Ground-state conditions on ⟨Z⟩ for the spin-1/2 XY model in a field on a partly bond-decorated CdSO₄ net, J = (1, 1), h = 1.2

Spins 1/2 with Pauli matrices X, Y, Z sit on the infinite CdSO₄ net with an extra site on each bond of one kind. Its 3D cell has four sites (A1, A2, B1, B2), and A1(1,0,0) is A1 shifted by (1,0,0) cells. Each cell's six bonds form two symmetry classes:
class 1, J₁ = 1: A1–A1(1,0,0), A2–A2(0,1,0) (original bonds, making chains)
class 2, J₂ = 1: A1–B1, A1–B2, A2–B1, A2–B2(0,0,−1) (making chains)
H = Σ J (XᵢXⱼ + YᵢYⱼ) − h Σ Zᵢ counts each bond once, with h = 1.2. Bound m(B), the mean of ⟨Z⟩ over the B sites, from both sides, for every periodic state that has the least energy per site, e.

Bounds and ranges are rounded outwards (lower ends down, upper ends up), and a tiny safety margin can shift even round values. Widths and percentages come from the printed numbers.

Let t₁, t₂ be the means of ⟨XX + YY⟩ over each class and m(A), m(B) those of ⟨Z⟩ over each letter's sites. Then e = 0.5 t₁ + t₂ − 0.6 m(A) − 0.6 m(B). Averaged over spin rotations about z, a bond has ⟨XX⟩ = ⟨YY⟩ = t/2. A ground state is stationary, ⟨[H, O]⟩ = 0 for any local O. It is also stable, ⟨P†[H, P]⟩ ≥ 0, as no local operator P can lower its energy (Bratteli–Kishimoto–Robinson). Both conditions are linear in the state, so they survive averaging over symmetries.

Call B1 site 0 and its neighbours A1, A2 sites 1 to 2. Then
  [H, X₀]/2i = −1.2 Y₀ − Z₀Y₁ − Z₀Y₂
  [H, Y₀]/2i = 1.2 X₀ + Z₀X₁ + Z₀X₂
For P = aX₀ + ibY₀, stability reads a²(1.2 m(B) − t₂) + 2ab(−1.2) + b²(1.2 m(B) − t₂) ≥ 0 for all real a and b. In particular a = ±b gives 2.4 m(B) − 2t₂ − 2.4 ≥ 0 and 2.4 m(B) − 2t₂ + 2.4 ≥ 0.
Stationarity of Y₀X₁, with equivalent strings merged and A1(1,0,0) as site 3 and B2 as site 5, is
  m(B) − m(A) − 2⟨Y₀Z₁Y₃⟩ − ⟨Y₀Z₁Y₅⟩ + ⟨Z₀X₁X₂⟩ = 0.

Any state bounds e from above. These repeat a unit along the given cell vectors, perhaps with commuting or disjoint gates on top, so that interval arithmetic can evaluate them on the infinite lattice.
optimized unit | repeated by | e ≤
eight unentangled spins | (1,1,0) (1,−1,0) (0,0,1) | −1.7622
eight spins with 12 commuting gates exp(−iθSᶻSᶻ), one a bond, in local axes | (1,1,0) (1,−1,0) (0,0,1) | −1.8749
one 16-site cluster | (1,1,0) (1,−1,1) (1,−1,−1) | −1.8486
one 16-site cluster joined by four 4-site gates | (2,0,0) (1,1,1) (0,2,0) | −1.8909

The matrix ⟨P†Q⟩ over any list of operators is positive semidefinite in every state. A ground state averaged over symmetries keeps its energy, so entries can be equated under translations and 16 point operations, and many vanish or coincide by spin symmetries and time reversal. Optimizing over the remaining entries, or moments, is a semidefinite program, whose dual certificate is verified in interval arithmetic. Lists are centred on A1 and B1, with 1 included, and reach is the sum of an operator's sites' distances from the centre, in bonds. This positivity uses X, Y, Z to reach 3 (87+69); H's own bond strings to reach 5 (56+44); other Pauli strings on bonds to reach 3 (84+56); products of spins two steps apart to reach 2 (126+63). Stability uses X, Y, Z to reach 2 (39+27); bond strings to reach 1 (36+18). The equations come from those short products O of two listed operators whose commutator needs no new moment. Each row minimizes and maximizes m(B), and also e where no trial energy is assumed.
row | constraints | moments | equations | m(B) | width, of the possible 2 | e | seconds for m(B)
1 | positivity, and e at most the unentangled state's | 1407 | 0 | −0.092 to 0.889 | 49% | ≥ −1.9525 | 4
2 | positivity, and e at most the best trial state's | 1407 | 0 | 0.171 to 0.745 | 29% | ≥ −1.9525 | 5
3 | positivity and stationarity, with no trial state | 1407 | 45 | −1.000 to 1.000 | 100% | −1.9512 to 1.9512 | 4
4 | row 3, and stability for P on one site | 1407 | 45 | −0.106 to 1.000 | 55% | −1.9512 to −1.1999 | 5
5 | row 3, and stability for sums of one-site operators | 1407 | 45 | 0.009 to 1.000 | 50% | −1.9512 to −1.1999 | 4
6 | row 5, with bond strings in those sums | 1407 | 45 | 0.116 to 0.965 | 42% | −1.9512 to −1.2477 | 5
7 | row 6 without stationarity | 1407 | 0 | 0.090 to 0.973 | 44% | −1.9525 to −1.2410 | 4
8 | row 6, and e at most the best trial state's | 1407 | 45 | 0.304 to 0.673 | 18% | ≥ −1.9512 | 5
9 | row 8 with longer lists | 3287 | 128 | 0.350 to 0.628 | 14% | ≥ −1.9346 | 47

Row 9 takes X, Y, Z to reach 4 (195+147); three-spin products to reach 2 (162+27) for positivity and X, Y, Z to reach 3 (87+69) for stability. The trial energy alone (row 2) leaves a window of 0.574, stability and stationarity alone (row 6) leave 0.849, and together (row 8) they leave 0.369. With no wavefunction at all, the conditions prove e ≤ −1.2477, which is weaker than even the unentangled state.

The rows' certificates aren't printed. Row 9 gives the best lower bound on e, and a trial state the best upper one. So −1.9346 ≤ e ≤ −1.8909, which is 0.1287 to 0.1724 below the unentangled state's −1.7622. Diagonalizing 16 sites with periods (1,1,0) (1,−1,1) (1,−1,−1) gives an uncertified −1.9395, which the lower bound rules out for the infinite lattice.
The result is 0.350 ≤ m(B) ≤ 0.628, from row 9. The unentangled state has 0.535, and the best trial state has 0.490. Row 8 also bounds other symmetry-averaged means:
mean | proved range
t₁ | −1.141 to −0.808
t₂ | −1.166 to −0.772
m(A) | 0.086 to 0.360
XX on A1–A2 (2 steps apart) | 0.287 to 0.508
XX on A1–B1(1,0,0) (2 steps apart) | 0.277 to 0.458
XX on A1–A2(1,0,0) (3 steps apart) | −0.516 to −0.190

At other fields, row 6 needs no trial state to give:
h | m(B) | e | width of e's range, relative to its lower end
0.45 | −0.532 to 0.898 | −1.7681 to −0.7613 | 57%
0.7 | −0.295 to 0.930 | −1.8110 to −0.8966 | 50%
0.95 | −0.060 to 0.951 | −1.8722 to −1.0628 | 43%
1.45 | 0.260 to 0.976 | −2.0475 to −1.4571 | 29%
1.7 | 0.391 to 0.983 | −2.1607 to −1.6999 | 21%
2.2 | 0.629 to 0.991 | −2.4374 to −2.1999 | 9.7%